Extinction rate of a population with one-way infection and pair reproduction

Each site of an infinite chain is empty (0) or holds a particle (1). Strings of adjacent sites change as follows:
1 → 0 at rate 1
10 → 11 at rate 0.25
110 → 111 and 011 → 111 at rate 0.5 each
Bound the gap α above the empty state: the supremum of the rates at which the mean particle number decays exponentially from every finite start.

Bounds are rounded outwards (lower ones down, upper ones up). Percentages come from the printed bounds.

Let [w] count the occurrences of a pattern w, with * for any site, and let a prime denote the expected rate of change. Empty sites can be eliminated, as in [10] = [1] − [11]. Then
[1]′ = −0.75[1] + 0.75[11] − [111]
[11]′ = 0.25[1] − 1.25[11] + 0.25[1*1] − 1.25[111] + 0.5[1*11] + 0.5[11*1] − [1111]
[111]′ = 1.25[11] + 0.25[1*1] − 4.5[111] + 0.75[1*11] + 0.5[11*1] − 1.25[1111] + [11*11] − [11111]

Lower bounds. These equations need not close. It is enough to find a combination F, at least a multiple of the particle number, with F′ ≤ −γF in every finite configuration; then α ≥ γ.
- F = [1] has F′ = −0.75[1] + 0.75[11] − [111]. On the configurations 1, 11, 101, 111, 1001, 1011, 1101, 1111, −F′/F is 0.75, 0.38, 0.75, 0.58, 0.75, 0.50, 0.50, 0.69. In general −F′ − 0.37F = 0.005[1] + 0.375[010] + 0.625[111] ≥ 0, so α ≥ 0.37.
- F = 30[1] + 13[11] − 12[111] = 30[1] + [11] + 12[011] has F′ = −19.25[1] − 8.75[11] + 0.25[1*1] + 7.75[111] − 2.5[1*11] + 0.5[11*1] + 2[1111] − 12[11*11] + 12[11111]. On the configurations 1, 11, 101, 111, 1001, 1011, 1101, 1111, −F′/F is 0.64, 0.65, 0.64, 0.65, 0.64, 0.67, 0.64, 0.65. In general −F′ − 0.63F = 0.1[1] + 0.37[11] + 0.19[011] + 0.25[0010] + 2.25[1011] + 0.5[1100] + 12[11011] ≥ 0, so α ≥ 0.63.

Upper bounds. Ending the process once its particles span more than 3 sites only speeds the decay. The shapes 1, 11, 101, 111 then have the generator G = [[−1.25,0.25,0,0], [2,−3.25,0,1.25], [2,0,−2.5,0.25], [0,2,1,−4.25]]. The vector f = (8, 12, 11, 10) has −Gf = (7, 10.5, 9, 7.5) ≤ 0.875f, so α ≤ 0.875. Widths 2, 4, 6, 9, 12 with f optimized give 1.03, 0.768, 0.678, 0.6493, 0.64627 (the last in 4 s).

An F with F′ ≥ −γF likewise gives α ≤ γ. Linear programs over the patterns up to each length, verified in integers, give:
length | α ≥ | α ≤ | seconds
1 | 0.375 | 1.00 | 0.2
2 | 0.375 | 0.825 | 0.2
3 | 0.6405 | 0.704 | 0.2
4 | 0.6444 | 0.672 | 0.2
5 | 0.64579 | 0.6558 | 0.3
6 | 0.64592 | 0.6500 | 0.6
8 | 0.64595 | 0.64664 | 13

So 0.64595 ≤ α ≤ 0.64627, a width of 0.050% of the upper bound. Counts of single sites reach 58% of the upper bound.